A sum of squares for spinless fermions on the complete bipartite graph of 3 + 3 sites

The c are fermion operators, and n = c†c. There are N particles. Enclose the lowest eigenvalue E₀ of
  (a) H = −n₁n₄ − n₁n₅ − n₁n₆ − n₂n₄ − n₂n₅ − n₂n₆ − n₃n₄ − n₃n₅ − n₃n₆ − (c†₁c₄ + c†₁c₅ + c†₁c₆ + c†₂c₄ + c†₂c₅ + c†₂c₆ + c†₃c₄ + c†₃c₅ + c†₃c₆ + h.c.); N = 3
  (b) H = −n₁n₄ − n₁n₅ − n₁n₆ − n₂n₄ − n₂n₅ − n₂n₆ − n₃n₄ − n₃n₅ − n₃n₆ − (2c†₁c₄ + 2c†₁c₅ + 2c†₁c₆ + 2c†₂c₄ + 2c†₂c₅ + 2c†₂c₆ + 2c†₃c₄ + 2c†₃c₅ + 2c†₃c₆ + h.c.); N = 2

(a) The aim is to write the energy as a constant plus squares A†A, whose means cannot be negative. H is unchanged by complex conjugation and the site permutations (1 4 2 5 3 6) and (1 2). Average the ground state over the group that these generate, and write ≃ between operators that then have equal means. Then H ≃ −18c†₁c₄ − 9n₁n₄. Take
  A₁ = c₁ + c₂ + c₃ − c₄ − c₅ − c₆
    A₁†A₁ = n₁ + n₂ + n₃ + n₄ + n₅ + n₆ + (c†₁c₂ + c†₁c₃ − c†₁c₄ − c†₁c₅ − c†₁c₆ + c†₂c₃ − c†₂c₄ − c†₂c₅ − c†₂c₆ − c†₃c₄ − c†₃c₅ − c†₃c₆ + c†₄c₅ + c†₄c₆ + c†₅c₆ + h.c.) ≃ 6n₁ + 12c†₁c₂ − 18c†₁c₄
  A₂ = c†₁ + c†₂ + c†₃ + c†₄ + c†₅ + c†₆
    A₂†A₂ = 6 − n₁ − n₂ − n₃ − n₄ − n₅ − n₆ − (c†₁c₂ + c†₁c₃ + c†₁c₄ + c†₁c₅ + c†₁c₆ + c†₂c₃ + c†₂c₄ + c†₂c₅ + c†₂c₆ + c†₃c₄ + c†₃c₅ + c†₃c₆ + c†₄c₅ + c†₄c₆ + c†₅c₆ + h.c.) ≃ 6 − 6n₁ − 12c†₁c₂ − 18c†₁c₄
  A₃ = n₆ − c†₆c₁ − n₁n₆
    A₃†A₃ = n₁ + n₆ − 2n₁n₆ − (c†₁c₆ + h.c.) ≃ 2n₁ − 2c†₁c₄ − 2n₁n₄
  (Σn − 3) ≃ −3 + 6n₁, whose mean is 0
Let W = A₁†A₁ + A₂†A₂ + 18A₃†A₃ − 6(Σn − 3), and compare it with the energy term by term:
operator | coefficient in W | in 4H
c†₁c₄ | −18 − 18 + 18·(−2) = −72 | −72
n₁n₄ | 18·(−2) = −36 | −36
n₁ | 6 − 6 + 18·2 − 6·6 = 0 | 0
c†₁c₂ | 12 − 12 = 0 | 0
1 | 6 − 6·(−3) = 24 | 0
So 4H ≃ W − 24. As ⟨W⟩ ≥ 0, E₀ ≥ −6.

For an upper bound, fill the orthogonal orbitals (−1, −1, 2, 0, 0, 0), (1, 1, 1, 1, 1, 1) and (0, 0, 0, −1, 3, −2). Then γᵢⱼ = ⟨c†ᵢcⱼ⟩ is the sum of vᵢvⱼ/|v|² over the orbitals v, so γ₁₁ = γ₂₂ = 1/3, γ₃₃ = 5/6, γ₄₄ = 5/21, γ₅₅ = 17/21, γ₆₆ = 19/42, γ₁₄ = γ₁₅ = γ₁₆ = γ₂₄ = γ₂₅ = γ₂₆ = γ₃₄ = γ₃₅ = γ₃₆ = 1/6. By Wick's theorem, ⟨nᵢnⱼ⟩ = γᵢᵢγⱼⱼ − γᵢⱼ², so ⟨n₁n₄⟩ = ⟨n₂n₄⟩ = 13/252, ⟨n₁n₅⟩ = ⟨n₂n₅⟩ = 61/252, ⟨n₁n₆⟩ = ⟨n₂n₆⟩ = 31/252, ⟨n₃n₄⟩ = 43/252, ⟨n₃n₅⟩ = 163/252, ⟨n₃n₆⟩ = 22/63. This gives −18·(1/6) = −3 from the hopping and −2·(13/252) − 2·(61/252) − 2·(31/252) − 43/252 − 163/252 − 22/63 = −2 from the interaction. So ⟨H⟩ = −5.

Hence −6 ≤ E₀ ≤ −5, a gap of 33% of the energy that the trial state gains by hopping (3). Numerically (uncertified) E₀ ≈ −5.0000, so the lower bound has all of the slack. Of the unrounded lower bound's slack in the ground state, in shares rounded to add up, the squares in turn hold 0%, 0%, 100%.

(b) Average as before. Then H ≃ −36c†₁c₄ − 9n₁n₄. Take
  A₁ = c₁ + c₂ + c₃ − c₄ − c₅ − c₆
    A₁†A₁ = n₁ + n₂ + n₃ + n₄ + n₅ + n₆ + (c†₁c₂ + c†₁c₃ − c†₁c₄ − c†₁c₅ − c†₁c₆ + c†₂c₃ − c†₂c₄ − c†₂c₅ − c†₂c₆ − c†₃c₄ − c†₃c₅ − c†₃c₆ + c†₄c₅ + c†₄c₆ + c†₅c₆ + h.c.) ≃ 6n₁ + 12c†₁c₂ − 18c†₁c₄
  A₂ = c†₁ + c†₂ + c†₃ + c†₄ + c†₅ + c†₆
    A₂†A₂ = 6 − n₁ − n₂ − n₃ − n₄ − n₅ − n₆ − (c†₁c₂ + c†₁c₃ + c†₁c₄ + c†₁c₅ + c†₁c₆ + c†₂c₃ + c†₂c₄ + c†₂c₅ + c†₂c₆ + c†₃c₄ + c†₃c₅ + c†₃c₆ + c†₄c₅ + c†₄c₆ + c†₅c₆ + h.c.) ≃ 6 − 6n₁ − 12c†₁c₂ − 18c†₁c₄
  A₃ = n₁ − n₅ − c†₁c₅ + c†₅c₁ (a G condition, as squares of one-body operators are called)
    A₃†A₃ = 2n₁ + 2n₅ − 4n₁n₅ − (2c†₁c₅ + h.c.) ≃ 4n₁ − 4c†₁c₄ − 4n₁n₄
  (Σn − 2) ≃ −2 + 6n₁, whose mean is 0
Let W = 3A₁†A₁ + 3A₂†A₂ + 9A₃†A₃ − 6(Σn − 2):
operator | in W | in 4H
c†₁c₄ | 3·(−18) + 3·(−18) + 9·(−4) = −144 | −144
n₁n₄ | 9·(−4) = −36 | −36
n₁ | 3·6 + 3·(−6) + 9·4 − 6·6 = 0 | 0
c†₁c₂ | 3·12 + 3·(−12) = 0 | 0
1 | 3·6 − 6·(−2) = 30 | 0
So 4H ≃ W − 30. Thus E₀ ≥ −15/2 = −7.5.

For an upper bound, take the product (unnormalized; a ket lists its sites' occupations, and its own creation operators stand in the order of those sites):
  |1000⟩ + |0100⟩ + |0010⟩ + |0001⟩ on sites 1, 2, 5 and 6, with ⟨c†₁c₅⟩ = ⟨c†₁c₆⟩ = ⟨c†₂c₅⟩ = ⟨c†₂c₆⟩ = ⟨n₁⟩ = ⟨n₂⟩ = ⟨n₅⟩ = ⟨n₆⟩ = 1/4, ⟨n₁n₅⟩ = ⟨n₁n₆⟩ = ⟨n₂n₅⟩ = ⟨n₂n₆⟩ = 0
  |10⟩ + |01⟩ on sites 3 and 4, with ⟨c†₃c₄⟩ = ⟨n₄⟩ = ⟨n₃⟩ = 1/2, ⟨n₃n₄⟩ = 0
The blocks are created one after another. Between two of them, hopping has mean 0, and densities are independent. This gives −16·(1/4) − 4·(1/2) = −6 from the hopping and −2·(1/4)·(1/2) − 2·(1/2)·(1/4) = −1/2 from the interaction. So ⟨H⟩ = −13/2 = −6.5.

Hence −7.5 ≤ E₀ ≤ −6.5, a gap of 17% of the energy that the trial state gains by hopping (6). Numerically E₀ ≈ −6.5208, so the lower bound has 98% of the slack. The squares hold 1%, 1%, 98%.